Testing the textbook uncertainty estimate for a Mie (4, 3) potential in two dimensions

(a) A particle in two dimensions has H = −∇² + V with V = 36/r⁴ − 48/r³ (ħ²/2m = 1). E₀ is its lowest energy. The kinetic energy here is at least 1/⟨r²⟩. Let C be the minimum over s > 0 of F = 1/s² + V(s). Prove or refute the claim E₀ ≥ C.
(b) E₀ is its lowest energy with angular momentum ℓ = 2. The kinetic energy here is at least 9/⟨r²⟩. Let C be the minimum over s > 0 of F = 9/s² + V(s). The rest is as in (a).

Bounds, including those on C, are rounded outwards (lower ones down, upper ones up). Gaps and percentages come from the rounded numbers as printed.

(a) The ground state has no node, so work among radial states. Here ∇²ψ = ψ″ + ψ′/r, with weight r.

Jensen's inequality would settle it if V were convex in r², but −48/r³ is concave in it. Here F = 1/s² − 48/s³ + 36/s⁴, and
  s⁴(F + 276/25) = 276s⁴/25 + s² − 48s + 36 = (276/25)(s² − 1)² + (300/13)(s − 26/25)² + s²/325 ≥ 0
while F(1) = 1 − 48 + 36 = −11. So C is at most that, and at least −276/25 = −11.04.

For real W(r), integrating ‖ψ′ + Wψ‖² by parts gives H = A†A + U, with A = d/dr + W and U = V + div W − W², where div W = W′ + W/r (it is enough to treat ψ that vanish near r = 0). As A†A ≥ 0, E₀ ≥ inf U, and a number lies under U if the difference can be written with no negative term. With W = b + a/r², U = −b² + b/r − 2ab/r² − (a + 48)/r³ + (36 − a²)/r⁴, and inf U is largest near a = −3.35 and b = 2.59. For W = 5/2 − 3/r²,
  div W = 5/(2r) + 3/r³ and W² = 25/4 − 15/r² + 9/r⁴
  U = −25/4 + 5/(2r) + 15/r² − 45/r³ + 27/r⁴
  r⁴(U + 7) = 3r⁴/4 + 5r³/2 + 15r² − 45r + 27 = (r − 1)²(3r²/4 + 4r + 2) + (81/4)(r − 10/9)² ≥ 0
so E₀ ≥ −7. That exceeds C, so the claim is true here.

Upper bound. The mean energy of any trial state is at least E₀. Take ψ = φ = r^(17/2) e^(−7r), so that ψ′/φ = 17/(2r) − 7. Averaging over the normalized φ², ⟨rⁿ⁺¹⟩/⟨rⁿ⟩ = (n + 19)/14, so ⟨1/r⁴⟩ = 2401/4590, ⟨1/r³⟩ = 343/612, ⟨1/r²⟩ = 98/153 and ⟨1/r⟩ = 7/9. Then
  kinetic = ⟨49 − 119/r + 289/(4r²)⟩ = 49 − 833/9 + 833/18 = 49/18
  potential = ⟨−48/r³ + 36/r⁴⟩ = −1372/51 + 4802/255 = −686/85
and E₀ ≤ 49/18 − 686/85 = −8183/1530 < −5.34.

So −7.00 ≤ E₀ ≤ −5.34, a gap of 30% of the binding energy. Numerically (uncertified) E₀ ≈ −5.522. On the same scale the lower bound misses it by 27%, and the upper by 3.3%. C ≈ −11.014 lies below the numerical E₀ by 99.5% of that scale.

(b) Writing ψ = r²e^(2iθ)f(r) makes f a radial function in 6 dimensions, with ∇²f = f″ + 5f′/r and weight r⁵.

Jensen's inequality would settle it if V were convex in r², but −48/r³ is concave in it. Here F = 9/s² − 48/s³ + 36/s⁴, and
  s⁴(F + 21/5) = 21s⁴/5 + 9s² − 48s + 36 = (21/5)(s² − 4/3)² + (101/5)(s − 120/101)² + 28/1515 ≥ 0
while F(6/5) = 25/4 − 250/9 + 625/36 = −25/6 < −4.166. So C is at most that, and at least −21/5 = −4.2.

For real W(r), integrating ‖f′ + Wf‖² by parts gives H = A†A + U, with A = d/dr + W and U = V + div W − W², where div W = W′ + 5W/r (it is enough to treat f that vanish near r = 0). With W = k + b/r + a/r², U = −k² + (5k − 2bk)/r + (−2ak − b² + 4b)/r² + (−2ab + 3a − 48)/r³ + (36 − a²)/r⁴, and inf U is largest near a = −5.72, b = 4.77 and k = 1.42. For W = 7/5 + 24/(5r) − 86/(15r²),
  div W = 7/r + 96/(5r²) − 86/(5r³) and W² = 49/25 + 336/(25r) + 524/(75r²) − 1376/(25r³) + 7396/(225r⁴)
  U = −49/25 − 161/(25r) + 916/(75r²) − 254/(25r³) + 704/(225r⁴)
  r⁴(U + 161/50) = 63r⁴/50 − 161r³/25 + 916r²/75 − 254r/25 + 704/225 = (r − 1)²[(63/50)(r − 14/9)² + 2/45] + (1/50)(r − 4/3)² ≥ 0
so E₀ ≥ −161/50 = −3.22. That exceeds C, so the claim is true here.

Upper bound. Take f = φ = r⁶ e^(−6r), so that f′/φ = 6/r − 6. Averaging over the normalized φ², ⟨rⁿ⁺¹⟩/⟨rⁿ⟩ = (n + 18)/12, so ⟨1/r⁴⟩ = 216/595, ⟨1/r³⟩ = 36/85, ⟨1/r²⟩ = 9/17 and ⟨1/r⟩ = 12/17. Then
  kinetic = ⟨36 − 72/r + 36/r²⟩ = 36 − 864/17 + 324/17 = 72/17
  potential = ⟨−48/r³ + 36/r⁴⟩ = −1728/85 + 7776/595 = −864/119
and E₀ ≤ 72/17 − 864/119 = −360/119 < −3.025.

So −3.220 ≤ E₀ ≤ −3.025, a gap of 6.1% of the binding energy. Numerically (uncertified) E₀ ≈ −3.2028. On the same scale the lower bound misses it by 0.54%, and the upper by 5.6%. C ≈ −4.1838 lies below the numerical E₀ by 31% of that scale.